Weighted cluster bounds for the spinless t–V model on a chain with pentagons and four sites per cell at n = 1/2

Spinless fermions move on an infinite one-dimensional lattice with sites A, B, C and D in each cell. Each cell's bonds, with the far end's cell offset in brackets, are of four types:
  α: A–B
  β: B–C, C–A(1)
  γ: C–D, C–D(1)
  δ: A–B(1)
Coordination numbers are 3 for A and B, 4 for C, and 2 for D.

  H = Σ_bonds [−t T_ij + V q_i q_j],

with T_ij = c†_i c_j + h.c. and q_i = n_i − ½. Here t = 1 and V = 2. There are n = 1/2 fermions per site, or 2 per cell, and e is the ground-state energy per site. How well do clusters of 2 to 14 sites bound e from below?

Bounds are rounded outwards (lower ones down, upper ones up), and a tiny safety margin can shift even round values. Unless stated otherwise, gaps and percentages come from the printed numbers.

Single bonds. First write H as a sum of two-site operators h.
  α, 1 per cell (1 = A, 2 = B): h = −T_12 + 2 q_1 q_2. With N = 0 to 2 fermions the lowest levels are 0.5, −1.5 and 0.5.
  β, 2 per cell (1 = B, 2 = C): the same h as α.
  γ, 2 per cell (1 = C, 2 = D): the same h as α.
  δ, 1 per cell (1 = A, 2 = B): the same h as α.
The minima add, so e ≥ [−1.5 + 2 × (−1.5) + 2 × (−1.5) − 1.5]/4 = −2.2500.

Upper bounds come from trial states. Uncorrelated sites, filled at random, have energy 0. A Hartree–Fock state with about equal densities on equivalent sites gives e ≤ −0.9584. Matrix-product states of bond dimension 16, 40 and 100 give e ≤ −1.0041, −1.0069 and −1.0073. A gap is the distance from a lower bound to −1.0073, relative to the energy 1.0073 gained over the uncorrelated sites.

Anderson's clusters. Averaging a ground state over the lattice's symmetries keeps its energy and gives equivalent terms equal means. The equivalent sites are A ~ B. So if a cluster operator h has the same total coefficient, for each type of term, as one cell of H − μ Σ q_i, then 4e = ⟨h⟩, which is at least the lowest level λ of h over all sectors of particle number. Each bound has its own best μ, and a cluster's means refer to a mixture of the lowest states of h with the right density. Several clusters (I, II, …) may share h, and then their λ add. In equal sharing, each of them counts once for every symmetric copy that it has per cell. The table gives the lower bound on e when each total is shared equally, and when the shares are optimized. Sites are named by position, so B1 is site B of cell 1.
row | sites | shape | bonds | largest sector | equal weights | optimized | gap | seconds
(a) | A0 B0 C0; B0 C0 D0; A0 B0 B1 | path; path; path | 1α 1β; 1β 1γ; 1α 1δ | 3 | −1.6161 | −1.5001 | 49% | <0.1
(b) | A0 B0 B1; B0 C0 D0 | path; path | 1α 1δ; 1β 1γ | 3 | −1.5001 | −1.5001 | 49% | <0.1
(c) | A0 B0 C0 D0; A0 B0 C0 B1 | path; path | 1α 1β 1γ; 1α 1β 1δ | 6 | −1.7456 | −1.5001 | 49% | <0.1
(d) | A0 A1 B1 C1; C0 D0 C1 D1 | star; path | 1α 1β 1δ; 3γ | 6 | −1.4291 | −1.3904 | 38% | <0.1
(e) | A0 B0 C0 D0 B1 | path | 1α 1β 1γ 1δ | 10 | −1.4520 | −1.4520 | 44% | <0.1
(f) | A0 A1 B1 C1 D1 | tree | 1α 1β 1γ 1δ | 10 | −1.3950 | −1.3950 | 38% | <0.1
(g) | A0 C0 A1 B1 C1 D1 | 5-ring, one dangling site | 1α 2β 2γ 1δ | 20 | −1.2893 | −1.2095 | 20% | <0.1
(h) | A0 B0 C0 A1 B1 C1 D1 | two 5-rings | 2α 3β 2γ 1δ | 35 | −1.2293 | −1.1893 | 18% | 0.1
(i) | A0 C0 A1 B1 C1 D1 B2 | 5-ring, two dangling sites | 1α 2β 2γ 2δ | 35 | −1.1990 | −1.1933 | 18% | <0.1
(j) | A0 B0 C0 D0 A1 B1 C1 D1 | two 5-rings, one dangling site | 2α 3β 3γ 1δ | 70 | −1.1612 | −1.0976 | 9.0% | 0.2
(k) | C0 A1 B1 C1 D1 A2 B2 C2 D2 | three 5-rings | 2α 4β 4γ 1δ | 126 | −1.1499 | −1.0865 | 7.9% | 0.2
(l) | A0 C0 A1 B1 C1 D1 A2 B2 C2 D2 | three 5-rings, one dangling site | 2α 4β 4γ 2δ | 252 | −1.1703 | −1.0711 | 6.3% | 0.6
(m) | A0 B0 C0 D0 A1 B1 C1 D1 A2 B2 C2 D2 | four 5-rings, one dangling site | 3α 5β 5γ 2δ | 924 | −1.1015 | −1.0455 | 3.8% | 2
(n) | A0 C0 A1 B1 C1 D1 A2 B2 C2 D2 A3 B3 C3 D3 | five 5-rings, one dangling site | 3α 6β 6γ 3δ | 3432 | −1.1187 | −1.0373 | 3.0% | 12
With equal weights (c), (e), (l) and (n) each lose to some smaller cluster. Optimized, (j) with 8 sites beats every equal-weight row.

Number the sites as listed, from 1. Row (a) has bonds α 12, β 23 in I, β 12, γ 23 in II and α 12, δ 13 in III. Its optimized weights, at μ = 0, round to
  h on I = 0, so it is unused.
  h on II = −2 T_12 − 2 T_23 + 4 q_1 q_2 + 4 q_2 q_3.
  h on III = −T_12 − T_13 + 2 q_1 q_2 + 2 q_1 q_3.
With 0, 1, 2, … fermions the lowest levels are about 0.000, 0.000, 0.000, 0.000 on I; 2.00, −4.000, −4.000, 2.00 on II; 1.00, −2.000, −2.000, 1.00 on III. The proved minima give e ≥ [−0.0001 − 4.0001 − 2.0001]/4 ≥ −1.5001.

Row (d) has bonds α 23, β 34, δ 13 in I and γ 12 14 34 in II. Its optimized weights, at μ = 0, round to
  h on I = −T_23 − 2 T_34 − T_13 + 2 q_2 q_3 + 4 q_3 q_4 + 2 q_1 q_3.
  h on II = −0.19 T_12 − 1.14 T_14 − 0.67 T_34 + 1.22 q_1 q_2 + 1.45 q_1 q_4 + 1.33 q_3 q_4.
The levels are about 2.00, −3.562, −3.32, −3.562, 2.00 on I; 1.00, −1.63, −2.000, −1.63, 1.00 on II. The proved minima give e ≥ [−3.5616 − 2.0001]/4 ≥ −1.3905. Keeping more decimals of the minima gives −1.3904.

Row (g) has bonds α 34, β 23 45, γ 26 56, δ 14. Its optimized weights, at μ = −0.07, round to
  h = −T_34 − 0.13 T_23 − 1.87 T_45 − 0.76 T_26 − 1.24 T_56 − T_14 + 2 q_3 q_4 + 0.95 q_2 q_3 + 3.05 q_4 q_5 + 1.76 q_2 q_6 + 2.24 q_5 q_6 + 2 q_1 q_4 − 0.15 q_1 + 0.24 q_3 + 0.05 q_4 + 0.35 q_2 − 0.28 q_5 + 0.07 q_6.
The levels are about 2.86, −2.68, −4.841, −4.838, −4.836, −2.28, 3.14. The proved minimum gives e ≥ −4.8415/4 ≥ −1.2104. A separate certificate, not shown, has less rounded coefficients, and its own minimum over all particle numbers gives −1.2095.

Row (k) has bonds α 23 67, β 12 34 46 78, γ 15 45 49 89, δ 27. In its certificate, at μ = −0.08, h is the sum over rows of the coefficient times the average of the operators.
operators | equal share | mean at equal shares (uncertified) | optimized coefficient, rounded
T_ij on β bonds, total −2:
  T_12, T_78 | 1/2 | 0.31 | −0.65
  T_34, T_46 | 1/2 | 0.54 | −1.35
T_ij on γ bonds, total −2:
  T_15, T_89 | 1/2 | 0.85 | −0.19
  T_45, T_49 | 1/2 | 0.35 | −1.81
q_i q_j on β bonds, total 4:
  q_1 q_2, q_7 q_8 | 1/2 | −0.06 | 1.57
  q_3 q_4, q_4 q_6 | 1/2 | −0.12 | 2.43
q_i q_j on γ bonds, total 4:
  q_1 q_5, q_8 q_9 | 1/2 | −0.21 | 0.92
  q_4 q_5, q_4 q_9 | 1/2 | −0.08 | 3.08
q_i on A and B, total 0.16:
  q_2, q_7 | 1/2 | 0.0003 | 0.02
  q_3, q_6 | 1/2 | −0.01 | 0.14
q_i on C, total 0.08:
  q_1, q_8 | 2/3 | 0.06 | 0.19
  q_4 | 1/3 | 0.07 | −0.11
The terms that leave no choice add −(T_23 + T_67)/2 − T_27 + 2(q_2 q_3 + q_6 q_7)/2 + 2 q_2 q_7 + 0.08(q_5 + q_9)/2.
The levels are about 2.84, −0.97, −3.90, −4.29, −4.348, −4.344, −4.06, −3.49, −0.49, 3.16. The proved minimum gives e ≥ −4.3476/4 = −1.0869. A separate certificate with less rounded coefficients gives −1.0865. Equal weights let ⟨T_15⟩ exceed ⟨T_45⟩ by 0.50, and the optimum brings both to about 0.54.

Reweighting (k) gains 0.0634, or 44% of its gap at equal weights. By the unrounded bounds of separate runs, reweighting only T_ij gives 89% of that gain, only q_i q_j gives 67% and only q_i gives under 1%. Reweighting all but T_ij gives 67%, all but q_i q_j gives 92% and all but q_i gives 98%.

The gap 0.0792 of (k) splits among the terms of H by the difference of their uncertified means:
term | coefficient per site | mean in the bound | in the best trial state | part of the gap
T_ij on α bonds | −0.25 | 0.45642 | 0.48560 | −0.0073
T_ij on β bonds | −0.5 | 0.35839 | 0.33724 | 0.0106
T_ij on γ bonds | −0.5 | 0.53738 | 0.52558 | 0.0059
T_ij on δ bonds | −0.25 | 0.69962 | 0.58812 | 0.0279
q_i q_j on α bonds | 0.5 | −0.09949 | −0.10386 | −0.0022
q_i q_j on β bonds | 1 | −0.08023 | −0.06856 | 0.0117
q_i q_j on γ bonds | 1 | −0.13401 | −0.11981 | 0.0142
q_i q_j on δ bonds | 0.5 | −0.17109 | −0.13449 | 0.0183
These approximate parts add up to 0.0791.

Result: −1.0373 ≤ e ≤ −1.0073, a gap of 3.0%. The lower bound comes from row (n), by a separate certificate that is not shown. The best mean-field energy found, −0.9584, is too high by 0.0489 to 0.0789.